Weighted clusters for the spin-1/2 Heisenberg model in a field on the lonsdaleite lattice, J = (1, 1), h = 1.5

Spins 1/2 sit on the infinite lonsdaleite lattice (hexagonal diamond). Its 3D cell has four sites (A1 to A4), and A2(−1,0,0) is A2 shifted by (−1,0,0) cells. Each cell's eight bonds form two symmetry classes:
class 1, J₁ = 1: A1–A2, A1–A2(−1,0,0), A1–A2(0,1,0), A3–A4, A3–A4(−1,0,0), A3–A4(0,1,0) (making sheets)
class 2, J₂ = 1: A1–A3, A2–A4(0,0,−1) (making dimers)
H = Σ J Sᵢ·Sⱼ − h Σ Sᶻᵢ counts each bond once, with h = 1.5 and ħ = 1. Bound the ground-state energy per site, e.

Bounds are rounded outwards (lower ones down, upper ones up), and a tiny safety margin can shift even round values. Unless stated otherwise, gaps and percentages come from the printed numbers.

Let c₁, c₂ be the means of ⟨S·S⟩ over each class and m that of ⟨Sᶻ⟩ over the sites. Then e = 1.5 c₁ + 0.5 c₂ − 1.5 m. Let each bond take the field 0.375 |J| from each end. One bond splits by its total Sᶻ, with levels −0.75, 0.25, −0.125, 0.625. Term by term, e ≥ −2 × 0.75 = −1.5000.

Any state bounds e from above. These repeat a unit along the given cell vectors, perhaps with commuting or disjoint gates on top, so that interval arithmetic can evaluate them on the infinite lattice.
optimized unit | repeated by | e ≤
four unentangled spins | (1,0,0) (0,1,0) (0,0,1) | −0.6406
four spins with 8 commuting gates exp(−iθSᶻSᶻ), one a bond, in local axes | (1,0,0) (0,1,0) (0,0,1) | −0.7433
one 16-site cluster | (2,2,0) (1,0,1) (1,0,−1) | −0.7146
one 12-site cluster joined by three 4-site gates | (2,1,0) (1,2,0) (0,0,1) | −0.7565

For Anderson's cluster bound, spread one cell's total couplings, 6 for c₁, 2 for c₂ and −6 for m, over the matching terms in a cluster, to make an operator W. Averaged over its symmetry copies, ⟨W⟩ = 4e in the ground state, so e ≥ λ/4 for its lowest eigenvalue λ. The weights can be tuned, and other terms added with weights that cancel over equivalent places, since neither changes that average. These are six of 44 clusters tried with tuned weights, each the best trade-off of bound and simplicity in its size range, except V, picked as a weaker contrast:
I, A1 with its four neighbours: A1, A3, A2, A2(−1,0,0), A2(0,1,0)
II, a class-2 bond with five of its six neighbours: A1, A3, A2(−1,0,0), A2(0,1,0), A4(−1,0,0), A4(0,1,0), A4
III, a class-1 bond with its six neighbours and one further site: A1, A2, A3, A1(1,0,0), A1(0,−1,0), A4(0,0,−1), A2(−1,0,0), A2(0,1,0), A3(0,0,−1)
IV, a class-2 bond with its six neighbours and four further sites: A1, A3, A2, A2(−1,0,0), A2(0,1,0), A4, A4(−1,0,0), A4(0,1,0), A1(1,1,0), A1(−1,−1,0), A3(1,1,0), A3(−1,−1,0)
V, a hexagon with four of its twelve neighbours and two further sites: A1, A2, A1(1,0,0), A3(1,0,0), A4, A3, A2(0,1,0), A4(0,1,0), A2(1,1,0), A4(1,1,0), A1(1,1,0), A3(1,1,0)
VI, a class-2 bond with its six neighbours and six further sites: A1, A3, A2, A2(−1,0,0), A2(0,1,0), A4, A4(−1,0,0), A4(0,1,0), A1(1,1,0), A1(−1,−1,0), A3(1,1,0), A3(−1,−1,0), A1(−1,0,0), A1(0,1,0)

The table has certified lower bounds on e, with the number of free weights in brackets. The gap is from a row's best bound to the best trial state's energy, relative to that energy's magnitude, 0.7565.
cluster | sites | bonds by class | equal weights | tuned weights | added pair terms | added three-site terms | gap | seconds
I | 5 | 3+1 | −1.2001 | −0.8590 (2) | none free | none free | 14% | 0.1
II | 7 | 5+1 | −1.0500 | −0.8505 (6) | −0.8413 (20) | −0.8394 (71) | 11% | 0.5
III | 9 | 6+2 | −1.0357 | −0.8335 (10) | −0.8107 (36) | −0.8031 (141) | 6.2% | 4
IV | 12 | 10+3 | −0.9502 | −0.8262 (6) | −0.8024 (24) | −0.7981 (90) | 5.5% | 14
V | 12 | 12+3 | −0.8955 | −0.8585 (1) | −0.8455 (3) | −0.8452 (12) | 12% | 2
VI | 14 | 12+3 | −0.9627 | −0.8207 (15) | −0.7949 (87) | not run | 5.1% | 51
On VI, tuned weights close 69% of the gap from −0.9627 and added pair terms 13%. The 9 sites of III beat the 12 of V by 0.0421.

Number the sites of IV from 1 to 12. Each row's terms share its weight evenly.
for | terms | equal weight | mean in a ground state of that W | tuned weight
c₁ | 1–3, 2–6 | 1.2 | −0.310 | 1.7
c₁ | 1–4, 1–5, 2–7, 2–8 | 2.4 | −0.370 | 3.78
c₁ | 4–10, 5–9, 7–12, 8–11 | 2.4 | −0.257 | 0.52
c₂ | 1–2 | 2/3 | −0.236 | 1.94
c₂ | 9–11, 10–12 | 4/3 | −0.574 | 0.06
m | 1, 2 | −1 | −0.097 | −3.86
m | 3, 6 | −1 | 0.408 | −0.51
m | 4, 5, 7, 8 | −2 | 0.285 | −1.41
m | 9, 10, 11, 12 | −2 | 0.059 | −0.22
Equal weights let m be −0.097 on site 1 but 0.408 on the equivalent site 3. Tuning gives these two terms the weights −1.9 and −0.26, and both means become 0.131 in a mixture of the tuned W's lowest states. For total Sᶻ = −1, 0, 1, 2, 3, W's lowest levels are −3.1406, −3.2568, −3.3048, −3.3046, −3.2606, and no other sector goes below the least of them. With these rounded weights, interval Cholesky factorization proves W ≥ −3.3048, so e ≥ −0.8262.

That optimum still tells apart operators that the lattice makes equivalent. Added terms equalize the sets (a), (b) and (c) in turn, each the best of up to four tried, using five of the 18 further free weights.
set | added terms | mean just before its turn | weight
(a) | SˣSˣ + SʸSʸ on 1–9, 1–10, 2–11, 2–12 | 0.157 | −2.01
(a) | SˣSˣ + SʸSʸ on 3–4, 3–5, 6–7, 6–8 | 0.233 | 1.34
(a) | SˣSˣ + SʸSʸ on 4–5, 7–8 | 0.220 | 0.67
(b) | Sᶻ₁Sᶻ₉, Sᶻ₂Sᶻ₁₁, Sᶻ₁Sᶻ₁₀, Sᶻ₂Sᶻ₁₂ | 0.019 | −1
(b) | Sᶻ₃Sᶻ₅, Sᶻ₃Sᶻ₄, Sᶻ₆Sᶻ₈, Sᶻ₆Sᶻ₇ | 0.058 | 0.65
(b) | Sᶻ₄Sᶻ₅, Sᶻ₇Sᶻ₈ | 0.053 | 0.35
(c) | Sᶻ₁Sᶻ₂ | −0.055 | −0.66
(c) | Sᶻ₉Sᶻ₁₁, Sᶻ₁₀Sᶻ₁₂ | −0.029 | 0.66
The nine earlier weights are now 1.97, 3.92, 0.11, 2.13, −0.13, −3.9, −0.59, −1.24, −0.27. With this rounding, W ≥ −3.2149, so e ≥ −0.8038, a gain of 0.0224. With unrounded weights, the three steps bring 52%, 36% and 12% of the gain. The table's −0.8024 comes from a separate certificate, with all 24 free weights tuned to seven decimals.

The best lower bound is the table's entry for VI with added pair terms, whose certificate isn't printed. So −0.7949 ≤ e ≤ −0.7565, which is 0.1159 to 0.1543 below the unentangled state's −0.6406. Diagonalizing 16 sites with periods (2,0,0) (1,2,0) (0,0,1) gives an uncertified −0.7824.
uncertified mean | optimum of cluster VI | best trial state | difference × coefficient in e
c₁ | −0.2960 | −0.2706 | 0.0381
c₂ | −0.3041 | −0.2726 | 0.0158
m | 0.1325 | 0.1429 | −0.0156
The last column adds up to 0.0383, which differs from cluster VI's gap of 0.0384 owing to rounding.

Retuning cluster IV, without added terms, at other values of h gives these bounds, beside its uncertified means:
h | e ≥ | c₁ | c₂ | m
0 | −0.7375 | −0.36 | −0.38 | 0.00
0.5 | −0.7448 | −0.36 | −0.37 | 0.03
1 | −0.7746 | −0.34 | −0.35 | 0.08
2 | −0.9047 | −0.28 | −0.27 | 0.18
2.5 | −1.0080 | −0.21 | −0.20 | 0.24
3.5 | −1.2994 | −0.05 | −0.05 | 0.34
Used as a trial state at another h, the original ground state has energy e + (−m)(h − 1.5), which can't be below that row's bound. Since e ≤ −0.7565, h = 2.5 gives m ≤ (−1.0080 + 0.7565)/(−1) ≤ 0.252 and h = 0 gives m ≥ (−0.7375 + 0.7565)/1.5 ≥ 0.012.